Testing a trial state with one node for a well between two plateaus

(a) A particle on the line has H = −d²/dx² + V with V = 20 tanh⁴x + 9 tanh²x + 2 tanh x (ħ²/2m = 1). E₀ < E₁ < … are its levels. Put t = tanh x ∈ (−1, 1), so that t′ = 1 − t² and V = 20t⁴ + 9t² + 2t, which tends to 27 on the left and 31 on the right. The state ψ = (t − 1/10)φ with φ = e^(−x/2) sech⁴x has as many nodes as the eigenfunction of E₁, and mean energy C. Prove or refute the claim E₁ ≤ C.
(b) A particle on the line has H = −d²/dx² + V with V = 20 tanh⁴x + 9 tanh²x + 4 tanh x (ħ²/2m = 1). Put t = tanh x ∈ (−1, 1), so that t′ = 1 − t² and V = 20t⁴ + 9t² + 4t, which tends to 25 on the left and 33 on the right. The state ψ = tφ with φ = e^(−x) sech⁵x has as many nodes as the eigenfunction of E₁, and mean energy C. The rest is as in (a).

Bounds are rounded outwards (lower ones down, upper ones up), and C is rounded towards E₁. Gaps and percentages come from the rounded numbers as printed.

(a) The variational principle covers the trial state only if it is orthogonal to the exact lowest state. Here ψ′/φ = −5t² − t/10 + 21/20. Averaging over the normalized φ², (n + 8)⟨tⁿ⁺¹⟩ = n⟨tⁿ⁻¹⟩ − ⟨tⁿ⟩, so ⟨t⟩ = −1/8, ⟨t²⟩ = 1/8, ⟨t³⟩ = −3/80, ⟨t⁴⟩ = 3/80, ⟨t⁵⟩ = −1/64 and ⟨t⁶⟩ = 1/64. Then
  norm = ⟨t² − t/5 + 1/100⟩ = 1/8 + 1/40 + 1/100 = 4/25
  kinetic = ⟨25t⁴ + t³ − 1049t²/100 − 21t/100 + 441/400⟩ = 15/16 − 3/80 − 1049/800 + 21/800 + 441/400 = 287/400
  potential = ⟨20t⁶ − 4t⁵ + 46t⁴/5 + t³/5 − 31t²/100 + t/50⟩ = 5/16 + 1/16 + 69/200 − 3/400 − 31/800 − 1/400 = 537/800
so C = (287/400 + 537/800)/(4/25) = 1111/128 < 8.68.

The Rosen–Morse potential V₀ = 20t² + 2t has levels eₙ = 20 − (4 − n)² − 1/(4 − n)² while 4 − n > 1, and a continuum from 18. Since
  V − V₀ + 121/80 = 20t⁴ − 11t² + 121/80 = 20(t² − 11/40)² ≥ 0
min–max gives E₁ ≥ 98/9 − 121/80 = 6751/720. That exceeds C, so the claim is false.

A second Ritz value is always an upper bound. Take φ = e^(−x/4) (sech x)^(7/2) and the orthogonal χ = (t + 1/14)φ. Matrix elements are taken as (g, Hh) = ∫(g′h′ + Vgh). Averaging over the normalized φ², (n + 7)⟨tⁿ⁺¹⟩ = n⟨tⁿ⁻¹⟩ − (1/2)⟨tⁿ⟩, so ⟨t⟩ = −1/14, ⟨t²⟩ = 29/224, ⟨t³⟩ = −31/1344, ⟨t⁴⟩ = 215/5376, ⟨t⁵⟩ = −1207/118272 and ⟨t⁶⟩ = 16169/946176. Then
  (φ, Hφ) = ⟨20t⁴ + 85t²/4 + 15t/4 + 1/16⟩ = 1075/1344 + 2465/896 − 15/56 + 1/16 = 8993/2688
  (φ, Hχ) = ⟨20t⁵ + 10t⁴/7 + 99t³/4 + 309t²/56 − 355t/112 − 55/224⟩ = −6035/29568 + 1075/18816 − 1023/1792 + 8961/12544 + 355/1568 − 55/224 = −195/8624
  (χ, Hχ) = ⟨20t⁶ + 20t⁵/7 + 5753t⁴/196 + 109t³/14 − 3237t²/392 − 381t/392 + 3025/3136⟩ = 80845/236544 − 6035/206976 + 1236895/1053696 − 3379/18816 − 93873/87808 + 381/5488 + 3025/3136 = 7370831/5795328
  ‖χ‖² = ⟨t² + t/7 + 1/196⟩ = 29/224 − 1/98 + 1/196 = 195/1568
The Ritz values solve (E − 8993/2688)(E − 566987/55440) = 195/47432, so E₀ ≤ 859963/126720 − √((3052051/887040)² + 195/47432) < 3.35 and E₁ ≤ 859963/126720 + √((3052051/887040)² + 195/47432) < 10.23.

So 9.37 ≤ E₁ ≤ 10.23, a gap of 12% of the spacing E₁ − E₀ (6.89). Numerically (uncertified) E₁ ≈ 10.198. On the same scale the lower bound misses it by 12%, and the upper by 0.46%.

(b) Here ψ′/φ = −6t² − t + 1. Averaging over the normalized φ², (n + 10)⟨tⁿ⁺¹⟩ = n⟨tⁿ⁻¹⟩ − 2⟨tⁿ⟩, so ⟨t⟩ = −1/5, ⟨t²⟩ = 7/55, ⟨t³⟩ = −3/55, ⟨t⁴⟩ = 27/715 and ⟨t⁶⟩ = 1/65. Then
  norm = ⟨t²⟩ = 7/55
  kinetic = ⟨36t⁴ + 12t³ − 11t² − 2t + 1⟩ = 972/715 − 36/55 − 7/5 + 2/5 + 1 = 504/715
  potential = ⟨20t⁶ + 9t⁴ + 4t³⟩ = 4/13 + 243/715 − 12/55 = 307/715
so C = (504/715 + 307/715)/(7/55) = 811/91 < 8.913.

The Rosen–Morse potential V₀ = 20t² + 4t has levels eₙ = 20 − (4 − n)² − 4/(4 − n)² while 4 − n > √2, and a continuum from 16. Since
  V − V₀ + 121/80 = 20t⁴ − 11t² + 121/80 = 20(t² − 11/40)² ≥ 0
min–max gives E₁ ≥ 95/9 − 121/80 = 6511/720. That exceeds C, so the claim is false.

Take φ = e^(−x/2) (sech x)^(7/2) and the orthogonal χ = (t + 1/7)φ. Averaging over the normalized φ², (n + 7)⟨tⁿ⁺¹⟩ = n⟨tⁿ⁻¹⟩ − ⟨tⁿ⟩, so ⟨t⟩ = −1/7, ⟨t²⟩ = 1/7, ⟨t³⟩ = −1/21, ⟨t⁴⟩ = 1/21, ⟨t⁵⟩ = −5/231 and ⟨t⁶⟩ = 5/231. Then
  (φ, Hφ) = ⟨20t⁴ + 85t²/4 + 15t/2 + 1/4⟩ = 20/21 + 85/28 − 15/14 + 1/4 = 19/6
  (φ, Hχ) = ⟨20t⁵ + 20t⁴/7 + 99t³/4 + 309t²/28 − 61t/28 − 13/28⟩ = −100/231 + 20/147 − 33/28 + 309/196 + 61/196 − 13/28 = −4/77
  (χ, Hχ) = ⟨20t⁶ + 40t⁵/7 + 5813t⁴/196 + 109t³/7 − 591t²/98 − 87t/49 + 169/196⟩ = 100/231 − 200/1617 + 5813/4116 − 109/147 − 591/686 + 87/343 + 169/196 = 1996/1617
  ‖χ‖² = ⟨t² + 2t/7 + 1/49⟩ = 1/7 − 2/49 + 1/49 = 6/49
The Ritz values solve (E − 19/6)(E − 998/99) = 8/363, so E₀ ≤ 2623/396 − √((1369/396)² + 8/363) < 3.164 and E₁ ≤ 2623/396 + √((1369/396)² + 8/363) < 10.084.

So 9.043 ≤ E₁ ≤ 10.084, a gap of 15% of the spacing E₁ − E₀ (6.94). Numerically (uncertified) E₁ ≈ 10.0499. On the same scale the lower bound misses it by 15%, and the upper by 0.49%.